Three lower bounds compared for a linear rotor in an axial field

(a) A linear rotor has H = L² + V with V = cos²θ, in units of its rotational constant. E₀ is its lowest energy. Bound E₀ by a solvable potential, by a factorization and by Temple's inequality.
(b) As in (a), with V = 2 cos²θ.
(c) As in (a), with V = 4 cos²θ.

Bounds are rounded outwards (lower ones down, upper ones up), and energy variances are rounded up. Gaps, percentages and ratios of misses come from the rounded numbers as printed.

(a) The ground state has no node, so work among functions of θ alone. Here ∇²ψ = ψ″ + ψ′ cot θ, with weight sin θ. With c = cos θ ∈ [−1, 1], V = c².

Without V, level n is n(n + 1). Since
  V = c² ≥ 0
min–max gives E₀ ≥ 0.

For real W(θ), integrating ‖ψ′ + Wψ‖² by parts gives H = A†A + U, with A = d/dθ + W and U = V + div W − W², where div W = W′ + W cot θ. As A†A ≥ 0, E₀ ≥ inf U, and a number lies under U if the difference can be written with no negative term. With W = ac sin θ, U = a²c⁴ + (−a² + 3a + 1)c² − a, and inf U is largest near a = −0.319. For W = −(5c/16) sin θ,
  div W = 5/16 − 15c²/16 and W² = 25c²/256 − 25c⁴/256
  U = 25c⁴/256 − 9c²/256 + 5/16
  U − 79/256 = 25c⁴/256 − 9c²/256 + 1/256 = (25/256)(c² − 1/5)² + c²/256 ≥ 0
so E₀ ≥ 79/256 > 0.308593.

Let E₁ be the next level in this sector. Without V, level n is n(n + 1). Since
  V = c² ≥ 0
min–max gives E₁ ≥ 2. If E₁ ≥ ρ, then (H − E₀)(H − ρ) ≥ 0, so a state of mean energy η < ρ and variance σ² gives Temple's bounds η − σ²/(ρ − η) ≤ E₀ ≤ η.

For ψ = 1 − 3c²/20, Hψ = −3c⁴/20 + c²/10 + 3/10. Averaging over the normalized measure, ⟨cⁿ⁺²⟩/⟨cⁿ⟩ = (n + 1)/(n + 3) and odd moments vanish, so ⟨c²⟩ = 1/3, ⟨c⁴⟩ = 1/5, ⟨c⁶⟩ = 1/7 and ⟨c⁸⟩ = 1/9. Then
  ‖ψ‖² = ⟨9c⁴/400 − 3c²/10 + 1⟩ = 9/2000 − 1/10 + 1 = 1809/2000
  (ψ, Hψ) = ⟨9c⁶/400 − 33c⁴/200 + 11c²/200 + 3/10⟩ = 9/2800 − 33/1000 + 11/600 + 3/10 = 12119/42000
  ‖Hψ‖² = ⟨9c⁸/400 − 3c⁶/100 − 2c⁴/25 + 3c²/50 + 9/100⟩ = 1/400 − 3/700 − 2/125 + 1/50 + 9/100 = 1291/14000
so η = (12119/42000)/(1809/2000) = 12119/37989 and σ² = (1291/14000)/(1809/2000) − (12119/37989)² < 0.000182. Thus E₀ ≥ 12119/37989 − 0.000182/(2 − 12119/37989) > 0.318905.

So 0.318905 ≤ E₀ ≤ 0.319014, a gap of 0.034% of the zero-point energy. Numerically (uncertified) E₀ ≈ 0.3190001. On the same scale the lower bounds 0.000000, 0.308593 and 0.318905 miss it by 100%, 3.3% and 0.030%, and the upper by 0.0044%. Here Temple's inequality comes 0.0104071/0.0000951 ≈ 109 times closer than the factorization.

(b) With c = cos θ ∈ [−1, 1], V = 2c².

Without V, level n is n(n + 1). Since
  V = 2c² ≥ 0
min–max gives E₀ ≥ 0.

With W = ac sin θ, U = a²c⁴ + (−a² + 3a + 2)c² − a, and inf U is largest near a = −0.607. For W = −(3c/5) sin θ,
  div W = 3/5 − 9c²/5 and W² = 9c²/25 − 9c⁴/25
  U = 9c⁴/25 − 4c²/25 + 3/5
  U − 131/225 = 9c⁴/25 − 4c²/25 + 4/225 = (9/25)(c² − 2/9)² ≥ 0
so E₀ ≥ 131/225 > 0.58222.

Without V, level n is n(n + 1). Since
  V = 2c² ≥ 0
min–max gives E₁ ≥ 2.

For ψ = 1 − 7c²/25, (H − 1)ψ = −14c⁴/25 + 3c²/5 − 11/25. Averaging over the normalized measure, ⟨cⁿ⁺²⟩/⟨cⁿ⟩ = (n + 1)/(n + 3) and odd moments vanish, so ⟨c²⟩ = 1/3, ⟨c⁴⟩ = 1/5, ⟨c⁶⟩ = 1/7 and ⟨c⁸⟩ = 1/9. Then
  ‖ψ‖² = ⟨49c⁴/625 − 14c²/25 + 1⟩ = 49/3125 − 14/75 + 1 = 7772/9375
  (ψ, (H − 1)ψ) = ⟨98c⁶/625 − 91c⁴/125 + 452c²/625 − 11/25⟩ = 14/625 − 91/625 + 452/1875 − 11/25 = −604/1875
  ‖(H − 1)ψ‖² = ⟨196c⁸/625 − 84c⁶/125 + 533c⁴/625 − 66c²/125 + 121/625⟩ = 196/5625 − 12/125 + 533/3125 − 22/125 + 121/625 = 3572/28125
so η = 1 + (−604/1875)/(7772/9375) = 1188/1943 and σ² = (3572/28125)/(7772/9375) − (755/1943)² < 0.00221. Thus E₀ ≥ 1188/1943 − 0.00221/(2 − 1188/1943) > 0.60983.

So 0.60983 ≤ E₀ ≤ 0.61143, a gap of 0.26% of the zero-point energy. Numerically (uncertified) E₀ ≈ 0.611314. On the same scale the lower bounds 0.00000, 0.58222 and 0.60983 miss it by 100%, 4.8% and 0.24%, and the upper by 0.019%. Here Temple's inequality comes 0.029094/0.001484 ≈ 20 times closer than the factorization.

(c) With c = cos θ ∈ [−1, 1], V = 4c².

Without V, level n is n(n + 1). Since
  V = 4c² ≥ 0
min–max gives E₀ ≥ 0.

With W = ac sin θ, U = a²c⁴ + (−a² + 3a + 4)c² − a, and inf U is largest near a = −1.10. For W = −(7c/6) sin θ,
  div W = 7/6 − 7c²/2 and W² = 49c²/36 − 49c⁴/36
  U = 49c⁴/36 − 31c²/36 + 7/6
  U − 41/40 = 49c⁴/36 − 31c²/36 + 17/120 = (49/36)(c² − 31/98)² + 193/35280 ≥ 0
so E₀ ≥ 41/40 = 1.025.

Without V, level n is n(n + 1). Since
  V = 4c² ≥ 0
min–max gives E₁ ≥ 2.

For ψ = 1 − c²/2, (H − 1)ψ = 3c²/2 − 2c⁴. Averaging over the normalized measure, ⟨cⁿ⁺²⟩/⟨cⁿ⟩ = (n + 1)/(n + 3) and odd moments vanish, so ⟨c²⟩ = 1/3, ⟨c⁴⟩ = 1/5, ⟨c⁶⟩ = 1/7 and ⟨c⁸⟩ = 1/9. Then
  ‖ψ‖² = ⟨c⁴/4 − c² + 1⟩ = 1/20 − 1/3 + 1 = 43/60
  (ψ, (H − 1)ψ) = ⟨c⁶ − 11c⁴/4 + 3c²/2⟩ = 1/7 − 11/20 + 1/2 = 13/140
  ‖(H − 1)ψ‖² = ⟨4c⁸ − 6c⁶ + 9c⁴/4⟩ = 4/9 − 6/7 + 9/20 = 47/1260
so η = 1 + (13/140)/(43/60) = 340/301 and σ² = (47/1260)/(43/60) − (39/301)² < 0.0353. Thus E₀ ≥ 340/301 − 0.0353/(2 − 340/301) > 1.0890.

So 1.0890 ≤ E₀ ≤ 1.1296, a gap of 3.6% of the zero-point energy. Numerically (uncertified) E₀ ≈ 1.12773. On the same scale the lower bounds 0.0000, 1.0250 and 1.0890 miss it by 100%, 9.1% and 3.4%, and the upper by 0.17%. Here Temple's inequality comes 0.10273/0.03873 ≈ 2.7 times closer than the factorization.